XY star of five spins with a mode that reaches one spin

With Pauli matrices X, Y, Z, and no cut-off on the quanta, whose energy is the unit,
H = h + a†a + gV(a + a†), g = 0.8,
h = 0.5(X₁ + X₂ + X₃ + X₄ + X₅) − 0.5(X₁X₂ + Y₁Y₂ + X₁X₃ + Y₁Y₃ + X₁X₄ + Y₁Y₄ + X₁X₅ + Y₁Y₅),
V = X₅.
Enclose the lowest energy E.

Bounds are rounded outwards (lower ones down, upper ones up). Gaps come from the printed numbers.

h has the lowest level −4.707. With |A|² = A†A, dropping |a + gV|² leaves h − 0.64V² ≥ −5.3474, where
V² = 1.
The bound ignores the commutators
C = [h, V] = iY₁Z₅,
D = [V, C] = 2Y₁Y₅,
C†C = 1.

Eigenstates have ⟨[H, Va]⟩ = ⟨(C − V)a − gV²⟩ = 0. Adding cg times this and its adjoint turns the square into |a + g(1 − c)V − gcC|², and leaves h − g²[(1 + c²)V² − c(1 − c)D + c²C†C]. Its lowest level, a lower bound on E for any c, is at least −5.3408 at c = 0.03, −5.3382 at 0.05, −5.3381 at 0.1, −5.3466 at 0.15 and −5.3633 at 0.2 (near the best of eleven values tried, 20 ms in all). For c = 0.1 the operator is
h − 0.6464V² + 0.0576D − 0.0064C†C = −0.6528 + 0.5(X₁ + X₂ + X₃ + X₄ + X₅) − 0.5(X₁X₂ + Y₁Y₂ + X₁X₃ + Y₁Y₃ + X₁X₄ + Y₁Y₄ + X₁X₅) − 0.3848Y₁Y₅.

The adiabatic bound works with the coordinate q = (a + a†)/2 instead. The zero-point energy of an oscillator of frequency κ gives a†a ≥ (1 − κ²)q² − (1 − κ)/2, and what is left can be minimized at each q. The lowest level of h + 1.6qV is concave in q, so it lies above its chords, and its slope is at most 1.6 in size. At q = −1, −0.8, …, 1 it is at least −4.399, −4.088, −3.794, −4.091, −4.397, −4.708, −5.021, −5.336, −5.651, −5.968, −6.285. With κ = 0.3 the worst piece is −4.7 − 1.585q + 0.91q² − 0.35, at q ≈ 0.871, so E ≥ −5.741. A finer and wider grid gives −5.7397 at κ = 0.3, and a coherent state at q = 0.8 gives E ≤ −5.327.

Ritz gives −5.139 with 1 quantum, −5.277 with 2, −5.3275 with 4 and −5.3293552 with 8. From below, E ≥ x if every 32×32 pivot Fₙ = h + n − x − (n + 1)g²VFₙ₊₁⁻¹V is positive, where a completed square shows Fₙ ≥ n/2 for large n. With that and Ritz at 16 quanta, E is in [−5.3293555, −5.3293554] (60 ms). Relative to the shift from h's level (≈ 0.622) the gaps are 2.9% (square), 1.4% (commutator) and 66% (adiabatic).

uncertified means | h | D
lowest level at c = 0 | −4.71 | 0.43
at c = 0.1 | −4.70 | 0.33
Ritz state, with ⟨a†a⟩ ≈ 0.63 | −4.70 | 0.29

As g varies, with the lower bounds on the left:
g | square | commutator (c) | adiabatic (κ) | E | coherent state
0.2 | −4.748 | −4.747 (0.1) | −4.914 (0.8) | [−4.746, −4.745] | −4.745
0.4 | −4.868 | −4.865 (0.1) | −5.148 (0.6) | [−4.862, −4.861] | −4.860
0.6 | −5.068 | −5.062 (0.1) | −5.419 (0.45) | [−5.056, −5.055] | −5.053
0.8 | −5.348 | −5.339 (0.1) | −5.740 (0.3) | [−5.330, −5.329] | −5.327
1.2 | −6.148 | −6.129 (0.05) | −6.575 (0.15) | [−6.119, −6.118] | −6.116
1.6 | −7.268 | −7.241 (0.05) | −7.706 (0.1) | [−7.231, −7.230] | −7.228